Ground-state bootstrap of a ring of quartic oscillators

On the whole of ℝ⁴, with ħ = 1, H = ½(p_x² + p_y² + p_z² + p_w²) + V and
  V = 0.5(x² + y² + z² + w²) + (x⁴ + y⁴ + z⁴ + w⁴) + 3[(x − w)² + (x − y)² + (y − z)² + (z − w)²].
Bound the ground energy E₀ on both sides.

Bounds, including derived ones, are rounded outwards (lower ones down, upper ones up). Widths and growth factors come from the printed numbers, and keep two significant digits.

Expanded, V = x⁴ + y⁴ + z⁴ + w⁴ + 6.5x² − 6xy − 6xw + 6.5y² − 6yz + 6.5z² − 6zw + 6.5w². The ground state is invariant under (x, y, z, w) → (−x, −y, −z, −w), (y, w) → (w, y), (x, z) → (z, x) and (x, y, z, w) → (y, x, w, z). The partial derivatives of V are
  V_x = 4x³ + 13x − 6y − 6w
  V_y = 4y³ − 6x + 13y − 6z
  V_z = 4z³ − 6y + 13z − 6w
  V_w = 4w³ − 6x − 6z + 13w
Stationarity, ⟨[H, O]⟩ = 0, gives
  O = xp_x: ⟨p_x²⟩ = 4⟨x⁴⟩ + 13⟨x²⟩ − 6⟨xy⟩ − 6⟨xw⟩
So E₀ = ⟨ε⟩, with ε = 3x⁴ + 3y⁴ + 3z⁴ + 3w⁴ + 13x² − 12xy − 12xw + 13y² − 12yz + 13z² − 12zw + 13w².

Every state has ⟨O†O⟩ ≥ 0, and the ground state also has ⟨O†[H, O]⟩ ≥ 0, as O cannot lower its energy. For O = ∂_x + W, with a polynomial W, these are ⟨P⟩ ≥ 0 and ⟨N⟩ ≥ 0, where
  P = xV_x + W² − W_x, N = ½V_xx − 2WV_x + 0.5|∇W|², and likewise in the other variables.

From below:
  O = ∂_x + 3.5x − 0.94y − 0.25z − 0.94w: P₁ = 4x⁴ + 25.25x² − 12.58xy − 1.75xz − 12.58xw + 0.8836y² + 0.47yz + 1.7672yw + 0.0625z² + 0.47zw + 0.8836w² − 3.5
  O = ∂_y − 0.94x + 3.5y − 0.94z − 0.25w: P₂ = 4y⁴ + 0.8836x² − 12.58xy + 1.7672xz + 0.47xw + 25.25y² − 12.58yz − 1.75yw + 0.8836z² + 0.47zw + 0.0625w² − 3.5
  O = ∂_z − 0.25x − 0.94y + 3.5z − 0.94w: P₃ = 4z⁴ + 0.0625x² + 0.47xy − 1.75xz + 0.47xw + 0.8836y² − 12.58yz + 1.7672yw + 25.25z² − 12.58zw + 0.8836w² − 3.5
  O = ∂_w − 0.94x − 0.25y − 0.94z + 3.5w: P₄ = 4w⁴ + 0.8836x² + 0.47xy + 1.7672xz − 12.58xw + 0.0625y² + 0.47yz − 1.75yw + 0.8836z² − 12.58zw + 25.25w² − 3.5
  ε − 0.495P₁ − 0.495P₂ − 0.495P₃ − 0.495P₄ = 1.02x⁴ + 1.02y⁴ + 1.02z⁴ + 1.02w⁴ − 0.4044515x² − 0.0111xy − 0.017028xz − 0.0111xw − 0.4044515y² − 0.0111yz − 0.017028yw − 0.4044515z² − 0.0111zw − 0.4044515w² + 6.93
This is 6.745 plus a sum of squares, whose exact Gram matrix has size 11.
Hence E₀ ≥ 6.745.

From above:
  O = ∂_x + 4.1x: N₅ = −32.8x⁴ − 100.6x² + 49.2xy + 49.2xw + 14.905
  O = ∂_y + 4.1y: N₆ = −32.8y⁴ + 49.2xy − 100.6y² + 49.2yz + 14.905
  O = ∂_z + 4.1z: N₇ = −32.8z⁴ + 49.2yz − 100.6z² + 49.2zw + 14.905
  O = ∂_w + 4.1w: N₈ = −32.8w⁴ + 49.2xw + 49.2zw − 100.6w² + 14.905
  −ε − 0.122N₅ − 0.122N₆ − 0.122N₇ − 0.122N₈ = 1.0016x⁴ + 1.0016y⁴ + 1.0016z⁴ + 1.0016w⁴ − 0.7268x² − 0.0048xy − 0.0048xw − 0.7268y² − 0.0048yz − 0.7268z² − 0.0048zw − 0.7268w² − 7.27364
This is −7.84 plus a sum of squares, whose exact Gram matrix has size 9.
Hence E₀ ≤ 7.84.

Give weight 1 to x, y, z and w and weight 2 to each momentum. Both conditions, for all O up to a total weight, and stationarity, for products of two such O, form a semidefinite program in the moments. Its least and greatest ⟨H⟩ bound E₀, and its duals are checked exactly. The width between the bounds is relative to the zero-point energy, E₀ − min V ≈ 7.00.

constraints | free moments | lower | upper | width | seconds
⟨V⟩ with position moments only | 11 | 0 | none | — | 0.03
weight 2, without ⟨O†[H, O]⟩ ≥ 0 | 11 | 6.76 | none | — | 0.04
weight 2 (19 operators) | 11 | 6.76 | 7.36 | 0.086 | 0.09
weight 3 (55 operators) | 32 | 6.99859 | 7.0064 | 0.0011 | 0.4
weight 4 (140 operators) | 77 | 6.99894058 | 6.998955 | 2.1×10⁻⁶ | 1
weight 5 (316 operators) | 174 | 6.99894145 | 6.99894147 | 2.9×10⁻⁹ | 19

Trial states give E₀ ≤ 7.428 (Hartree product) and E₀ ≤ 6.99894146 (15 oscillator states a variable). The bootstrap's upper bound passes the first at weight 2.

With constraints left out at weight 3, each bound's distance from the opposite end of the best interval, [6.99894145, 6.99894146], grows by the factor in brackets:

restriction | lower | upper
momenta appear in no product | 6.9968 (×6.1) | 7.14 (×19)
no O above weight 2 mixes variables | 6.9946 (×12) | 7.018 (×2.6)
no O above weight 2 mixes three variables | 6.99858 (×1.0) | 7.0064 (×1.0)
⟨O†O⟩ only without momenta | 4.87 (×6100) | 7.16 (×22)
⟨O†[H, O]⟩ ≥ 0 only to weight 2, stationarity kept | 6.76 (×680) | 7.36 (×48)

The same constraints bound other means. The further columns are uncertified.

mean of | certified at weight 3 | a loose optimum at weight 2, without ⟨O†[H, O]⟩ ≥ 0 | Hartree product state
x² | [0.1616, 0.1630] | 0.1866 | 0.13
xy | [0.0488, 0.0500] | 0.070 | 0 within 10⁻⁴
yw | [0.0322, 0.0334] | 0.052 | 0 within 10⁻⁴
x⁴ | [0.0768, 0.0785] | 0.03484 | 0.051
p_x² | [1.8264, 1.8298] | 1.73 | 1.91

The loose optimum has ⟨x⁴⟩/⟨x²⟩² = 1.00, as if |x| took a single value, while the true ratio is in [2.89, 3.01]. The variance of x is at least 0.161, so the dipole sum rule makes its polarizability at least 4 × 0.161² ≥ 0.103. The harmonic approximation min V + ½Σω, with min V ≈ 0 and ω ≈ 1, 3.61, 3.61, 5, gives 6.61, which is provably too low.